Handy–Bessis bounds for the well 0.5 exp(4x) + 20 exp(3x) − 2 exp(2x) − 8 exp(x) + exp(−x)

A particle on the whole line has H = p² + V, with V = 0.5 exp(4x) + 20 exp(3x) − 2 exp(2x) − 8 exp(x) + exp(−x) and ħ = 2m = 1. Bound the lowest level, E₀.

Bounds, including derived ones, are rounded outwards (lower ones down, upper ones up). Widths and widening factors come from the printed numbers.

In z = eˣ the potential is 0.5z⁴ + 20z³ − 2z² − 8z + z⁻¹, and a prime is d/dx = z d/dz. The lowest state has no node, so μₜ = ∫zᵗψ dx are the moments of a positive measure. For a test function h, (H − E)h = R with
  R = −h″ + (0.5z⁴ + 20z³ − 2z² − 8z + z⁻¹ − E)h.
At E = E₀, ∫Rψ dx = 0. Taking h = zᵗ for any integer t gives
  0.5μₜ₊₄ + 20μₜ₊₃ − 2μₜ₊₂ − 8μₜ₊₁ − [t² + E]μₜ + μₜ₋₁ = 0
With μ₀ = 1, in terms of E, μ₁, μ₋₁, μ₂ and μ₋₂,
  μ₄ = −640 + 2E − 144μ₁ − 82μ₋₁ − 80Eμ₋₁ + 1604μ₂ + 80μ₋₂
  μ₃ = 16 + 4μ₁ + 2μ₋₁ + 2Eμ₋₁ − 40μ₂ − 2μ₋₂
  μ₅ = 25662 − 80E + 5778μ₁ + 2Eμ₁ + 3288μ₋₁ + 3208Eμ₋₁ − 64304μ₂ − 3208μ₋₂
  μ₋₃ = 2 − 20μ₁ + 8μ₋₁ − 0.5μ₂ + 4μ₋₂ + Eμ₋₂

Their Hankel matrix must be positive, also when weighted by z. Where that fails, some h has R > 0, which the integral above forbids at E₀. At E = 1.5,
  h = 40000000z² − 110000000z + 96000000 − 21000000z⁻¹ + 2300000z⁻² − 100000z⁻³ + 2000z⁻⁴ + z⁻⁵
  h″ = 160000000z² − 110000000z − 21000000z⁻¹ + 9200000z⁻² − 900000z⁻³ + 32000z⁻⁴ + 25z⁻⁵
  R = 20000000z⁶ + 745000000z⁵ − 2232000000z⁴ + 1809500000z³ + 49150000z² − 365050000z − 92599000 + 130340000.5z⁻¹ − 32853980z⁻² + 3333998z⁻³ − 135008z⁻⁴ + 1973.5z⁻⁵ + z⁻⁶
R is positive for z > 0, with minimum 9.6×10⁵ at z ≈ 0.472. As h > 0 too, the local energy E + R/h exceeds E, and E₀ > 1.5 (Barta).
The table has the best bounds found as more moments are used, each with an exactly checked h. Diagonalization guides the search for E. The interval's width is relative to the first excitation energy, E₁ − E₀ ≈ 5.31.

moments | matrix size | E₀ | width | seconds
z⁻³ to z³ | 4 | ≥ −1.0 | — | 0.02
z⁻⁴ to z⁴ | 5 | ≥ 0.2 | — | 0.03
z⁻⁵ to z⁵ | 6 | [0.3, 40.9] | 7.6 | 0.06
z⁻⁶ to z⁶ | 7 | [1.9, 40.9] | 7.3 | 0.06
z⁻⁷ to z⁷ | 8 | [2.1, 4.8] | 0.51 | 0.06
z⁻⁸ to z⁸ | 9 | [2.1, 3.8] | 0.32 | 0.07
z⁻¹⁰ to z¹⁰ | 11 | [2.66, 3.01] | 0.066 | 0.1
z⁻¹² to z¹² | 13 | [2.898, 2.929] | 0.0058 | 0.2
z⁻¹⁴ to z¹⁴ | 15 | [2.9111, 2.924] | 0.0024 | 0.2
z⁻¹⁶ to z¹⁶ | 17 | [2.9144, 2.9174] | 5.6×10⁻⁴ | 0.3

With moments from z⁻¹⁰ to z¹⁰: leaving out the matrix weighted by z widens the interval to [1.7, 3.6], by a factor of 5.4.

E₀ is concave in the coefficient of z³ in V, with slope ⟨z³⟩. The same method gives E₀ ≥ 2.7965 at 19 and E₀ ≥ 3.026 at 21. The chords to E₀ ≤ 2.9174 at 20 put ⟨z³⟩ in [0.108, 0.121], and diagonalization gives 0.115.

Let E* be the lowest level for V = 0.5 exp(4x) + 20 exp(3x) − 2 exp(2x) − 4 exp(x) + exp(−x). With test functions h,
  R = −h″ + (0.5z⁴ + 20z³ − 2z² − 4z + z⁻¹ − E)h
  0.5μₜ₊₄ + 20μₜ₊₃ − 2μₜ₊₂ − 4μₜ₊₁ − [t² + E]μₜ + μₜ₋₁ = 0
  μ₄ = −320 + 2E − 152μ₁ − 82μ₋₁ − 80Eμ₋₁ + 1604μ₂ + 80μ₋₂
  μ₃ = 8 + 4μ₁ + 2μ₋₁ + 2Eμ₋₁ − 40μ₂ − 2μ₋₂
  μ₅ = 12830 − 80E + 6098μ₁ + 2Eμ₁ + 3288μ₋₁ + 3208Eμ₋₁ − 64312μ₂ − 3208μ₋₂
At E = 3.3,
  h = 100000000z² − 230000000z + 170000000 − 30000000z⁻¹ + 2600000z⁻² − 100000z⁻³ + 2000z⁻⁴ + z⁻⁵
  h″ = 400000000z² − 230000000z − 30000000z⁻¹ + 10400000z⁻² − 900000z⁻³ + 32000z⁻⁴ + 25z⁻⁵
  R = 50000000z⁶ + 1885000000z⁵ − 4715000000z⁴ + 3445000000z³ − 748700000z² + 520950000z − 678199000 + 288840000.5z⁻¹ − 48583980z⁻² + 3821998z⁻³ − 138604z⁻⁴ + 1971.7z⁻⁵ + z⁻⁶
R is positive for z > 0, with minimum 1.0×10⁶ at z ≈ 0.448. Also h > 0, so E* > 3.3.
Moments from z⁻¹⁶ to z¹⁶ put E* in [4.50378, 4.5048], and E* − E₀ in [1.58638, 1.59040].